The best order of 7 unequal parallel dipoles on a ring

7 classical particles move on a circle of radius 1: 2 of kind A (moment q = 1), 2 of kind B (moment q = 2), 2 of kind C (moment q = 3) and 1 of kind D (moment q = 6). A pair at chord distance r adds qq′/r³. Find the order in the ground state, and enclose its energy E₀.

Bounds, including the cost of other orders, are rounded outwards (lower ones down, upper ones up), and the closest rival's energy down and its slack up. Percentages come from the printed bounds.

Clusters first. Each pair is best off diametrically opposite, which gives AA 1 × 0.125, AB 4 × 0.25, AC 4 × 0.375, AD 2 × 0.75, BB 1 × 0.5, BC 4 × 0.75, BD 2 × 1.5, CC 1 × 1.125, CD 2 × 2.25. So E₀ ≥ 16.25. The sum of a triple's three such pair energies has the minimum (certified as below) AAB 0.943 (×2), AAC 1.286 (×2), AAD 2.255 (×1), ABB 1.503 (×2), ABC 2.027 (×8), ABD 3.503 (×4), ACC 2.720 (×2), ACD 4.675 (×4), BBC 3.057 (×2), BBD 5.142 (×1), BCC 4.009 (×2), BCD 6.659 (×4), CCD 8.485 (×1). Each pair lies in 5 triples, and dividing the total by 5 gives E₀ ≥ 23.69. The 35 clusters of 4, divided by 10, give 32.69. The 21 clusters of 5, divided by 10, give 43.47.

In a fixed cyclic order a pair's angle θ stays between 0 and 2π, and with r = 2 sin(θ/2) its energy has a second derivative of at least (3/32)qq′. Under shifts δ with Σqδ = 0, the pairs' Taylor terms ½ × (3/32)qq′(δ − δ′)² add up to (27/32)Σqδ², as Σq = 18. So trial angles with net torques G (per radian) bound their whole order by E ≥ E_trial − Σ (8/27)G²/q. Take ACBBCAD at 0, 46.7, 100.2, 148.9, 202.5, 249.2, 304.6 degrees. For each later particle, a row gives the distance, the pair energy and the torque on that particle, each calculated from the angles.
A₁ | 0.793, 6.0229, 20.927 | 1.534, 0.5537, 0.694 | 1.927, 0.2796, 0.117 | 1.962, 0.3975, −0.119 | 1.646, 0.2241, −0.232 | 0.93, 7.467, −21.334
C₂ | 0.9, 8.2251, 24.477 | 1.556, 1.5912, 1.926 | 1.956, 1.2034, 0.387 | 1.962, 0.3975, −0.119 | 1.555, 4.7836, −5.8
B₃ | 0.825, 7.1335, 23.643 | 1.558, 1.5878, 1.918 | 1.927, 0.2794, 0.116 | 1.955, 1.6064, −0.521
B₄ | 0.902, 8.1825, 24.298 | 1.535, 0.5525, 0.692 | 1.955, 1.6055, 0.518
C₅ | 0.793, 6.0229, 20.927 | 1.555, 4.7836, 5.8
A₆ | 0.93, 7.467, 21.334
particle | G | slack
A₁ | −0.053 | 0.00083
C₂ | 0.056 | 0.00031
B₃ | 0.015 | 3.3×10⁻⁵
B₄ | 0.178 | 0.0047
C₅ | −0.243 | 0.0058
A₆ | 0.05 | 0.00074
D₇ | −0.003 | 4.4×10⁻⁷
The rows' pair energies sum to 14.9448 + 16.2008 + 10.6071 + 10.3405 + 10.8065 + 7.467. The minimum for ACBBCAD is therefore in [70.354, 70.367].

trial for ACBBCAD | lower | upper | gap/E₀
equal spacing | −91 | 72 | 232%
equilibrium rounded to 5° | 23 | 71 | 68%
equilibrium rounded to 1° | 68.7 | 70.4 | 2.4%
equilibrium rounded to 0.1° | 70.354 | 70.367 | 0.018%
Measured from the final upper bound, the cluster bounds leave 77%, 66%, 54% and 38%.

The closest rival, ABCBCAD, taken at 0, 42.1, 95.6, 149.2, 202.9, 249.6, 305, has the torques −0.0892, 0.1059, −0.1049, 0.1525, −0.1529, 0.0873, 0.0013, so it can't go below its energy less its slack, 70.4386 − 0.0132 = 70.4254. Certifying all 48 orders (up to rotation and reflection) at their equilibria, in interval arithmetic, took 0.1 s. The table has the lowest 14 and the highest two.
rank | order | spacings, each to the nearest degree | E, at least
1 | ACBBCAD | 47, 54, 49, 54, 47, 55, 55 | 70.36630
2 | ABCBCAD | 42, 53, 54, 54, 47, 55, 55 | 70.4385
3 | ABBCCAD | 42, 49, 54, 59, 47, 55, 55 | 70.590
4 | ABCCBAD | 42, 54, 59, 54, 42, 55, 55 | 70.640
5 | ACACBBD | 47, 46, 46, 53, 49, 64, 55 | 70.687
6 | ABDACBC | 42, 63, 55, 47, 54, 53, 46 | 70.811
7 | ABCACBD | 42, 53, 46, 46, 54, 64, 55 | 70.813
8 | ABCADBC | 41, 53, 47, 55, 64, 54, 46 | 70.924
9 | ABCBDAC | 41, 53, 54, 64, 55, 47, 46 | 70.930
10 | ABCCABD | 42, 53, 59, 46, 42, 63, 55 | 71.000
11 | ABBDACC | 41, 49, 64, 55, 47, 59, 46 | 71.009
12 | ABCCADB | 41, 53, 59, 47, 55, 63, 41 | 71.147
13 | AACBCBD | 35, 46, 53, 54, 54, 64, 54 | 71.153
14 | ABACCBD | 42, 41, 46, 59, 54, 64, 55 | 71.169
47 | AABBCDC | 35, 41, 48, 53, 69, 69, 45 | 72.90
48 | AABCDCB | 34, 41, 53, 69, 69, 53, 41 | 73.20
The first equilibrium's energy is at most 70.36631. So 70.36630 ≤ E₀ ≤ 70.36631, and the ground state is ACBBCAD. Any inequivalent order costs at least 0.072 more, about 0.10% of E₀.